Lowest energy at 6 flux quanta per cell in a rectangular lattice with plane group pg

A spinless charge in the infinite plane has H = (−i∇ − A)² + V, with

V = 0.2 C₁ + 0.3 C₂ + 0.3 C₃
C₁ = sin x sin y
C₂ = sin x cos y
C₃ = sin 2x cos y

The coordinates are the phases bᵢ·r of the cell's reciprocal basis, so ∇² = ∂x² + 2∂y², with energies in units of ħ²b₁²/2m. Reciprocal vectors G = (h, j) have integer entries, and |G|² = h² + 2j². Lengths are in units of 1/b₁. The field B = curl A is uniform, and B times the cell's area is 2π × 6. Bound the bottom E₀ of the spectrum.

Bounds are rounded outwards (lower ones down, upper ones up) unless marked ≈, and the factors exp(−X/2) and √(1 − exp(−X)) below are rounded up. Percentages come from the printed numbers.

The cell's area is 4π²/√2, so B ≈ 1.3504745, and without V the Landau levels are (2n + 1)B. Term by term V ≥ −(0.2×1 + 0.3×1 + 0.3×1) = −0.8, and subdividing the cell proves V ≥ v = −0.553. Hence E₀ ≥ B + v ≥ 0.797. By the diamagnetic inequality, E₀ is also at least its value with no field, which plane waves put above −0.015. To mix the two, let K = (−i∇ − A)² ≥ B and write H = 0.9K + (0.1K + V). The bracket is at least the bottom of −0.1∇² + V, which plane waves put above −0.150. So E₀ ≥ 0.9B − 0.150 ≥ 1.065, better than either.

Let P project on the lowest Landau level. It turns a wave exp(iG·r) into exp(−X/2) times a unitary, with X = |G|²/2B. These are the waves of V and V²:

wave | G² | sum of coefficients' sizes ≤ | X | exp(−X/2) ≤
C₁ | 3 | 1 | 1.1107 | 0.574
C₂ | 3 | 1 | 1.1107 | 0.574
C₃ | 6 | 1 | 2.22 | 0.330
C₄ = cos x | 1 | 1 | 0.370 | 0.832
C₅ = cos 2x | 4 | 1 | 1.481 | 0.477
C₆ = cos 2y | 8 | 1 | 2.96 | 0.228
C₇ = sin 2y | 8 | 1 | 2.96 | 0.228
C₈ = cos 3x | 9 | 1 | 3.3322 | 0.189
C₉ = cos x cos 2y | 9 | 1 | 3.3322 | 0.189
C₁₀ = cos x sin 2y | 9 | 1 | 3.3322 | 0.189
C₁₁ = cos 2x cos 2y | 12 | 1 | 4.44 | 0.109
C₁₂ = cos 2x sin 2y | 12 | 1 | 4.44 | 0.109
C₁₃ = cos 4x | 16 | 1 | 5.92 | 0.052
C₁₄ = cos 3x cos 2y | 17 | 1 | 6.294 | 0.043
C₁₅ = cos 3x sin 2y | 17 | 1 | 6.294 | 0.043
C₁₆ = cos 4x cos 2y | 24 | 1 | 8.89 | 0.012

So ‖PVP‖ ≤ 0.2×0.574 + 0.3×0.574 + 0.3×0.33 = 0.386. Each wave leaks out of the level with amplitude √(1 − exp(−X)), so the squared coupling to higher levels is at most (0.2×0.819 + 0.3×0.819 + 0.3×0.945)² ≤ 0.481. It's also at most ‖PV²P‖, and
V² = 0.055 + 0.045 C₄ − 0.0325 C₅ + 0.035 C₆ + 0.03 C₇ − 0.045 C₈ + 0.045 C₉ + 0.03 C₁₀ − 0.0125 C₁₁ − 0.03 C₁₂ − 0.0225 C₁₃ − 0.045 C₁₄ − 0.03 C₁₅ − 0.0225 C₁₆
makes that at most 0.055 + 0.045×0.832 + 0.0325×0.477 + 0.035×0.228 + 0.03×0.228 + 0.045×0.189 + 0.045×0.189 + 0.03×0.189 + 0.0125×0.109 + 0.03×0.109 + 0.0225×0.052 + 0.045×0.043 + 0.03×0.043 + 0.0225×0.012 ≤ 0.155. The two blocks of H are at least B − 0.386 ≥ 0.9644 and 3B + v ≥ 3.4984. The 2×2 matrix with that diagonal and squared coupling 0.155 gives E₀ ≥ 0.904, which is no improvement. From above, the level's Gaussian state damps each wave by exp(−X). Centred at (1/3, 7/6)π, where C₁ ≈ −0.43, C₂ ≈ −0.75 and C₃ ≈ −0.75, it gives E₀ ≤ 1.224.

The unitaries for (1, 0) and (0, 1) commute up to exp(±2πi × 1/6), so they reduce to 6×6 clock and shift matrices, times phases exp(iθ₁) and exp(iθ₂). Now let P keep N levels. At each θ, Ritz's method gives an upper bound. Any E < (2N + 1)B + v is a lower one if no eigenvalue falls below it on subtracting [PV²P − (PVP)²]/[(2N + 1)B + v − E] (Schur). The best state's energy is stationary in θ, so a grid of half-spacing δ misses it by at most ½Σ|V(G)|(|h| + |j|)²δ² ≈ 2.07δ², an allowance that the lower bounds include.

N | (2N + 1)B + v | E₀ ≥ | E₀ ≤ | width/(B − E₀) | allowance for θ | time
1 | 3.50 | 1.163 | 1.184 | 12% | 0.00019 | 0.8 s
2 | 6.20 | 1.1725 | 1.1801 | 4.3% | 0.00019 | 0.7 s
4 | 11.60 | 1.17428 | 1.17489 | 0.35% | 2.2×10⁻⁵ | 1.7 s
8 | 22.41 | 1.174361 | 1.174386 | 0.014% | 2.2×10⁻⁵ | 3.8 s

So 1.174361 ≤ E₀ ≤ 1.174386, and the lattice lowers the energy by between 0.176088 and 0.176114. The lowest level's upper bound alone finds 95% of the proved 0.176088. At other fields:

flux quanta | B | E₀ | B − E₀
0 | 0 | [−0.015, −0.014] | [0.014, 0.015]
3 | 0.6752 | [0.570, 0.572] | [0.103, 0.106]
6 | 1.3504745 | [1.174361, 1.174386] | [0.176088, 0.176114]
12 | 2.7009 | [2.430, 2.431] | [0.269, 0.271]